Positive kernels for the spin-½ chain with Ising couplings 2/(r(r + 1)), a transverse field and short-range Ising bonds

Each site n ∈ ℤ has a spin Sₙ of length ½ (ħ = 1), and

H = Σₙ Σᵣ J(r) SˣₙSˣₙ₊ᵣ + Σₙ [−Sᶻₙ − 1.5 SˣₙSˣₙ₊₁],

with J(r) = 2/(r(r + 1)) for every r ≥ 1. Bound the ground-state energy per site, e, with no cut-off on the range.

Bounds are rounded outwards (lower ones down, upper ones up), and each term of a lower bound, such as the self-energy, is rounded down. Gaps and percentages come from the printed numbers.

For a block of ℓ adjacent spins with total spin T, let Q(ℓ) = (Tˣ)² ≥ 0. Summed over positions, it holds each pair at distance r < ℓ with weight 2(ℓ − r), and each (Sˣₙ)² with weight ℓ. Since J = 1, 1/3, 1/6, 1/10, 1/15, 1/21, … is convex, the numbers a(ℓ) = [J(ℓ − 1) − 2J(ℓ) + J(ℓ + 1)]/2 are positive: a(4) = 1/60, a(5) = 1/140, a(6) = 1/280, a(7) = 1/504, …. Per site, the sum of a(ℓ)Q(ℓ) over ℓ ≥ 4 is ½G(0) (Sˣₙ)² + Σᵣ G(r) SˣₙSˣₙ₊ᵣ, where G equals J for r ≥ 3 and continues inwards along a straight line, G(2) = 7/30, G(1) = 3/10 and G(0) = 11/30. G is called a positive kernel because this operator is nonnegative. Odd blocks have half-integer spin and Q ≥ 1/4, so it is even at least (1/4)[a(5) + a(7) + …] ≥ 0.0026.

Taking that operator out of H leaves J − G = 7/10 at r = 1 and 1/10 at r = 2, the short-range terms, and the self-energy −(11/60) (Sˣₙ)² = −11/240. Apart from that constant, this is the sum of the translates of

K = −(2/5) (Sˣ₁Sˣ₂ + Sˣ₂Sˣ₃) + (1/10) Sˣ₁Sˣ₃ − (1/3) (Sᶻ₁ + Sᶻ₂ + Sᶻ₃),

and so at least K's lowest level per site. The sectors of K begin at −0.52781 for even parity of the number of steps down from all spins up and −0.304 for odd. So e ≥ −0.5279 − 0.0459 + 0.0026 = −0.5712.

A matrix-product state of bond dimension 24, with blocks of over 49 spins bounded piecewise by Cauchy–Schwarz, gives e ≤ −0.510. It has ⟨Q(4)⟩ = 1.08, ⟨Q(5)⟩ = 1.31, ⟨Q(6)⟩ = 1.53, ⟨Q(7)⟩ = 1.75 and ⟨Q(12)⟩ = 2.85. Its Σ a(ℓ)[⟨Q(ℓ)⟩ − min Q(ℓ)] over 4 ≤ ℓ ≤ 49 is 0.044, which is 72% of the gap from −0.510 down to −0.5712.

Using only blocks with ℓ ≥ 6 gives G(0), …, G(4) ≈ 0.1619, 0.1429, 0.1238, 0.1048, 0.0857, so J − G ≈ 0.8571, 0.2095, 0.0619, 0.0143. Sharing each remaining term unevenly among its copies on five spins gives

K = −0.1 Sˣ₁Sˣ₂ − 0.22145 Sˣ₂Sˣ₃ − 0.22145 Sˣ₃Sˣ₄ − 0.1 Sˣ₄Sˣ₅ + 0.06 Sˣ₁Sˣ₃ + 0.0895 Sˣ₂Sˣ₄ + 0.06 Sˣ₃Sˣ₅ + 0.03095 Sˣ₁Sˣ₄ + 0.03095 Sˣ₂Sˣ₅ + 0.0143 Sˣ₁Sˣ₅ − 0.04 Sᶻ₁ − 0.28 Sᶻ₂ − 0.36 Sᶻ₃ − 0.28 Sᶻ₄ − 0.04 Sᶻ₅.

The sectors of K begin at −0.5148 for even parity and −0.481 for odd. So e ≥ −0.5148 − 0.0203 (self-energy) + 0.0009 (odd blocks) − 0.0001 (rounding of the couplings) = −0.5343.

Below, couplings that fit in a cluster are bounded by minimizing over density matrices with equal left and right marginals. The longer ones are each set to their least value, −0.25 J(r), or absorbed in a kernel that equals J at those distances. It is the straight line, or an optimized one that may hold any squares of weighted sums of 25 adjacent spins and reweight the odd blocks. A gap is the distance to −0.510 as a fraction of |e| ≈ 0.510.

spins | ΣJ beyond the cluster | bond by bond | gap | straight line | gap | optimized | gap | its time
3 | 0.67 | −0.685 | 34% | −0.564 | 11% | −0.553 | 8.4% | 0.09 s
4 | 0.50 | −0.642 | 26% | −0.543 | 6.5% | −0.535 | 4.9% | 0.1 s
5 | 0.40 | −0.616 | 21% | −0.533 | 4.5% | −0.527 | 3.3% | 0.1 s
6 | 0.33 | −0.599 | 17% | −0.527 | 3.3% | −0.523 | 2.5% | 0.2 s
7 | 0.29 | −0.586 | 15% | −0.524 | 2.7% | −0.521 | 2.2% | 1 s

Altogether −0.521 ≤ e ≤ −0.510. The lower bound comes from the table's optimized entry for seven spins, by a separate certificate that is not printed. On seven spins the optimized kernel leaves a gap of 0.011, 6.9 times smaller than the 0.076 from bounding far bonds one by one. The kernels there, and the uncertified means of SˣₙSˣₙ₊ᵣ, are:

r | J | straight-line G | optimized G | mean with the optimized G | in the trial state
0 | – | 0.091 | 0.061 | – | –
1 | 1.0 | 0.083 | 0.048 | 0.030 | 0.029
2 | 0.33 | 0.075 | 0.044 | −0.015 | −0.016
3 | 0.17 | 0.067 | 0.042 | −0.020 | −0.016
4 | 0.10 | 0.060 | 0.040 | −0.020 | −0.008
5 | 0.067 | 0.052 | 0.036 | −0.017 | −0.003
6 | 0.048 | 0.044 | 0.032 | 0.015 | −0.001